A moment hierarchy for spins 5/2 on an 11-site fragment of the square lattice

All 11 sites have spin s = 5/2. H = Σ J Sᵢ·Sⱼ over 12 bonds:
J = 1 on 1–2, 1–6, 2–3, 2–7, 3–4, 5–6, 5–10, 6–7, 6–11, 8–9, 9–10, 10–11
It has 3.6×10⁸ states and 8 site symmetries. Enclose its ground-state energy E₀.

Bounds are rounded outwards (lower ones down, upper ones up). Gaps and percentages come from the printed bounds.

Luttinger–Tisza. As a matrix, J + diag(μ) ⪰ 0 for μ = 2 on {1,3,5,7,9,11}, 3 on {2,10}, 1 on {4,8} and 4 on {6}. Then H + ½Σ μSᵢ² is a sum of squares, and E₀ ≥ −½Σ μ s(s+1) = −½(6×2×8.75 + 2×3×8.75 + 2×1×8.75 + 4×8.75) ≥ −105.000. With s² instead, unentangled states have ⟨H⟩ ≥ −75.000.

Or split H into solvable pieces and their symmetry images, and add up the minima. S(A) sums the spins on the sites A:
  S₆·S(1,5,7,11) ≥ −(5/2)×(10 + 1) = −27.5
  S₂·S(1,7) ≥ −(5/2)×(5 + 1) = −15; likewise S₁₀·S(5,11)
  S₃·S(2,4) ≥ −(5/2)×(5 + 1) = −15; likewise S₉·S(8,10)
So E₀ ≥ −27.5 − 2×15 − 2×15 = −87.5. Luttinger–Tisza's optimum would make S₆·S(1,5,7,11) ≈ −35.0, below its minimum.

From above, couple spins of sizes a and b to c (a ⊗ b → c), step by step. In a coupled state Sᵢ acts as gᵢS(A) (projection theorem), with g = 1 at first. Joining A to B adds the energy K times the product S(A)·S(B), where K = Σ J gᵢgⱼ over the bonds between them:
  Align S(1,7) to 5: g = 1/2.
  Align S(2,4) to 5: g = 1/2.
  Align S(5,11) to 5: g = 1/2.
  Align S(8,10) to 5: g = 1/2.
  S(2,4) with S₃, 5 ⊗ 5/2 → 5/2: product (8.75 − 30 − 8.75)/2 = −15, K = 2×1×(1/2) = 1, energy −15; g scales by (30 − 15)/8.75 = 12/7 and −5/7.
  S(1,7) with S(2,3,4), 5 ⊗ 5/2 → 5/2: product (8.75 − 30 − 8.75)/2 = −15, K = 2×1×(1/2)×(6/7) = 6/7, energy −90/7; g scales by (30 − 15)/8.75 = 12/7 and −5/7.
  S(1,2,3,4,7) with S(5,11), 5/2 ⊗ 5 → 15/2: product (63.75 − 8.75 − 30)/2 = 12.5, K = 0, energy 0; g scales by (8.75 + 12.5)/63.75 = 1/3 and 2/3.
  S(1…5,7,11) with S₆, 15/2 ⊗ 5/2 → 5: product (30 − 63.75 − 8.75)/2 = −21.25, K = 2×1×(2/7) + 2×1×(1/3) = 26/21, energy −1105/42; g scales by (63.75 − 21.25)/30 = 17/12 and −5/12.
  S(1…7,11) with S₉, 5 ⊗ 5/2 → 15/2: product (63.75 − 30 − 8.75)/2 = 12.5, K = 0, energy 0; g scales by (30 + 12.5)/63.75 = 2/3 and 1/3.
  S(1…7,9,11) with S(8,10), 15/2 ⊗ 5 → 5/2: product (8.75 − 63.75 − 30)/2 = −42.5, K = 2×1×(17/54)×(1/2) + 2×1×(1/3)×(1/2) = 35/54, energy −2975/108.
So E₀ ≤ −15 − 90/7 − 1105/42 − 2975/108 = −8825/108, with S = 5/2.

Matrix-product states of spin 5/2 keeping 10, 30 and 100 multiplets (2 s) certify E₀ ≤ −84.357, −84.3825 and −84.3826. From below, minimize ⟨H⟩ over moments that obey ⟨O†O⟩ ≥ 0 for O in a growing span of operators, and two commutator conditions that any ground state meets. Quadratics are Sᵢ·Sⱼ, Sᵢ×Sⱼ and the symmetric traceless tensors SᵢᵃSⱼᵇ (also with i = j). Gaps are relative to the best trial energy, −84.3826:
  the identity and the 11 spins, which is Luttinger–Tisza with the best μ (21 moments, <0.1 s): E₀ ≥ −105.000, gap 24%
  + quadratics on the 12 bonds (116 moments, <0.1 s): E₀ ≥ −85.400, gap 1.2%
  + quadratics on 26 pairs within distance 2 (245 moments, 0.1 s): E₀ ≥ −84.599, gap 0.26%
  + quadratics on all 55 pairs (442 moments, 0.4 s): E₀ ≥ −84.504, gap 0.14%
  + ⟨[H, Sᵢ·Sⱼ×Sₖ]⟩ = 0 (442 moments, 0.3 s): E₀ ≥ −84.483, gap 0.12%
  + ⟨[O†, [H, O]]⟩ ≥ 0 (442 moments, 0.9 s): E₀ ≥ −84.456, gap 0.087%
  + Sᵢ(Sⱼ·Sₖ) and Sᵢ·Sⱼ×Sₖ on connected sites (882 moments, 0.9 s): E₀ ≥ −84.3891, gap 0.0077%
So −7.67174 ≤ E₀/11 ≤ −7.67114. Entanglement gains at least −75 + 84.3826 = 9.3826, and the enclosure's width, 0.0065, is 0.069% of that.

The quadratics gain 20.496 in reaching −84.504. That bound falls to −85.996 (7% of the gain lost) without Sᵢ·Sⱼ, falls to −98.427 (68% of the gain lost) without Sᵢ×Sⱼ and barely changes without the tensors.

Uncertified mean ⟨Sᵢ·Sⱼ⟩ in the last relaxation (trial state in brackets), for 34 of the 55 pairs:
  distance 1: −7.07 (−7.07) on 4 pairs like 1–2, −6.77 (−6.77) on 4 pairs like 1–6, −6.63 (−6.63) on 2 pairs like 2–3, −7.90 (−7.89) on 2 pairs like 3–4
  distance 2: 5.70 (5.70) on 4 pairs like 1–3, 5.85 (5.85) on 4 pairs like 1–5, 6.25 (6.25) on 2 pairs like 1–7
  distance 3: −6.03 (−6.03) on 4 pairs like 1–4
  distance 4: 5.08 (5.08) on 4 pairs like 1–9
  distance 5: −5.43 (−5.44) on 4 pairs like 1–8
The pieces' gap of 3.7% arises as the trial state's unrounded correlations give S₆·S(1,5,7,11) ≈ −27.07 against −27.5, S₂·S(1,7) ≈ −14.13 against −15 and S₃·S(2,4) ≈ −14.52 against −15.

With ⟨H⟩ at most the trial energy, quadratics and commutators certify that in any ground state ⟨Sᵢ·Sⱼ⟩, averaged over the 2 pairs like 2–3, is in [−6.69, −6.51], below the unentangled limit −6.25. Likewise 8.5 ≤ S(S+1) ≤ 9.7, so the total spin is 5/2. As no loop is frustrated, Lieb–Mattis agrees.